A lower bound from overlapping impurity models for an acyclic C₁₄H₁₆ non-Kekulé diradical in the Hubbard model

The molecule is C₁₄H₁₆, with the SMILES [CH2]C(=C)C=CC=CC([CH2])=CC(=C)C=C. Its 14 carbons, numbered in that order, have one π orbital each, and the 13 bonds are 1–2–3, 4–5–6–7–8–9, 10–11–12, 13–14, 2–4, 8–10 and 11–13. The Hamiltonian is H = −t Σ hᵢⱼ + U Σ nᵢ↑nᵢ↓, where hᵢⱼ = Σσ (c†ᵢσ cⱼσ + h.c.) hops along a bond. Here t = 1 and U = 1.5, so energies are in units of t.

We bound E₀, the lowest energy of this finite lattice model with 14 π electrons, by writing H as small impurity models plus free electrons.

Bounds are rounded outwards (lower ones down, upper ones up). Gaps and their percentages come from the printed numbers.

The Hückel levels are ±2.105, ±1.918, ±1.646, ±1.219, ±0.723, ±0.418 and 0 (twice), so 14 free electrons leave an open shell, with two in the two orbitals at 0. The best determinant found, which breaks spin symmetry with |n↑ − n↓| up to 0.65, gives −11.259 and a matrix-product state of bond dimension 320 gives E₀ ≤ −11.793. The difference, 0.534, serves as the correlation energy.

Let P be the spin-summed density matrix of free electrons at a temperature τ. For τ = 0.3, the best of seven tried for single atoms, the chemical potential is 0.00 and the occupations, each rounded from its full value, are over 1.99 (×2), 1.99, 1.97, 1.84, 1.60, 1.00 (×2), 0.40, 0.16, 0.03, 0.01 and under 0.01 (×2). In P, atom i is tied to just one other orbital, its bath fᵢ ∝ Σ Pᵢⱼcⱼ over j ≠ i. Since 1.5n↑n↓ = 0.75(n − 1)² + 0.75(n − 1), we take from H, for each atom, the two-orbital piece 0.75(nᵢ − 1)² − vΣσ(c†ᵢσfᵢσ + h.c.), with fᵢ normalized. What remains has no interaction, and the lowest energies of all the parts add up to a lower bound, although the fᵢ overlap. A piece's lowest energy is 0.375 − √(0.140625 + 4v²). Below, fᵢ is row i of 100P, rounded and without its smallest entries, for the first of the equivalent atoms; v is tuned; and the slack is the piece's mean in the symmetry-averaged trial state less its bound.

atoms | fᵢ ∝ | v | energy ≥ | slack
1, 3 | 61c₂ − 16c₅ + 6c₇ | 0.16 | −0.1180 | 0.091
2 | 61c₁ + 61c₃ + 46c₄ − 9c₆ | 0.85 | −1.3659 | 0.042
4 | 68c₅ + 46c₂ − 20c₇ + 7c₉ + 5c₁₀ | 0.29 | −0.3157 | 0.059
5 | 68c₄ + 57c₆ − 16c₁ − 16c₃ − 10c₈ + 3c₁₁ | 0.42 | −0.5450 | 0.042
6 | 67c₇ + 57c₅ − 17c₉ − 12c₁₀ − 9c₂ + 5c₁₂ | 0.38 | −0.4725 | 0.047
7 | 67c₆ + 48c₈ − 20c₄ − 8c₁₁ + 6c₁ + 6c₃ + 4c₁₄ | 0.3 | −0.3326 | 0.057
8 | 64c₉ + 52c₁₀ + 48c₇ − 13c₁₂ − 10c₅ − 6c₁₃ | 0.63 | −0.9397 | 0.040
9 | 64c₈ − 17c₆ − 13c₁₁ + 7c₄ + 6c₁₄ | 0.17 | −0.1312 | 0.090
10 | 53c₁₁ + 52c₈ − 16c₁₄ − 12c₆ + 5c₄ | 0.23 | −0.2185 | 0.112
11 | 66c₁₂ + 53c₁₀ + 44c₁₃ − 13c₉ − 8c₇ + 3c₅ | 0.63 | −0.9397 | 0.039
12 | 66c₁₁ − 22c₁₄ − 13c₈ + 5c₆ | 0.19 | −0.1589 | 0.086
13 | 82c₁₄ + 44c₁₁ − 6c₈ | 0.51 | −0.7118 | 0.021
14 | 82c₁₃ − 22c₁₂ − 16c₁₀ + 6c₉ + 4c₇ | 0.33 | −0.3841 | 0.020

The 14 pieces add up to at least −6.7516. H's one-body matrix less theirs has eigenvalues e = ±1.1623, ±0.9143, ±0.6119, ±0.3101, ±0.0414, ±0.0015 and 0 (twice), and the remainder is Σ e(n − 1) over those orbitals. With 14 electrons Σ e(n − 1) is at least −6.083, so E₀ ≥ −6.083 − 6.7516 = −12.8346. The 14 pieces' slacks add up to 0.837, which is 80% of the 1.0416 between this and the upper bound.

With P unrounded, τ sets how far the baths reach. A piece can also be a bond with its baths (orthogonalized to it and each other), any one-body terms and tuned shares of U. Each bound is found and verified in about 0.5 s for atoms and 2.0 s for bonds, and gaps are shares of the correlation energy.

τ | neighbours' share of Σ Pᵢⱼ², i ≠ j | E₀ ≥ from 14 atoms | gap | E₀ ≥ from 13 bonds | gap
0.1 | 88% | −13.015 | 229% | −12.128 | 63%
0.2 | 91% | −12.894 | 206% | −12.142 | 65%
0.3 | 94% | −12.830 | 194% | −12.149 | 67%
0.5 | 97% | −12.932 | 213% | −12.115 | 60%
0.7 | 99% | −13.074 | 240% | −12.103 | 58%
1 | 99.6% | −13.212 | 266% | −12.144 | 66%
2 | >99.9% | −13.364 | 294% | −12.214 | 79%

At τ = 0.7, the 15 connected triples with their baths (up to six orbitals, 50 s) give E₀ ≥ −11.967, a gap of 33%. Without baths, the bounds and gaps are −16.058 (799%) for atoms, −14.549 (516%) for bonds, −13.232 (269%) for triples and −12.277 (91%) for connected sets of four. At best, −11.967 ≤ E₀ ≤ −11.793. At other U, the best of those temperatures give:

U | best determinant | E₀ ≤ | τ | E₀ ≥ from atoms | gap | τ | E₀ ≥ from bonds | gap
2 | −9.839 | −10.657 | 0.5 | −12.038 | 169% | 0.7 | −11.043 | 47%
4 | −6.032 | −7.329 | 1 | −9.332 | 154% | 1 | −7.847 | 40%
8 | −3.191 | −4.207 | 2 | −5.932 | 170% | 2 | −4.630 | 42%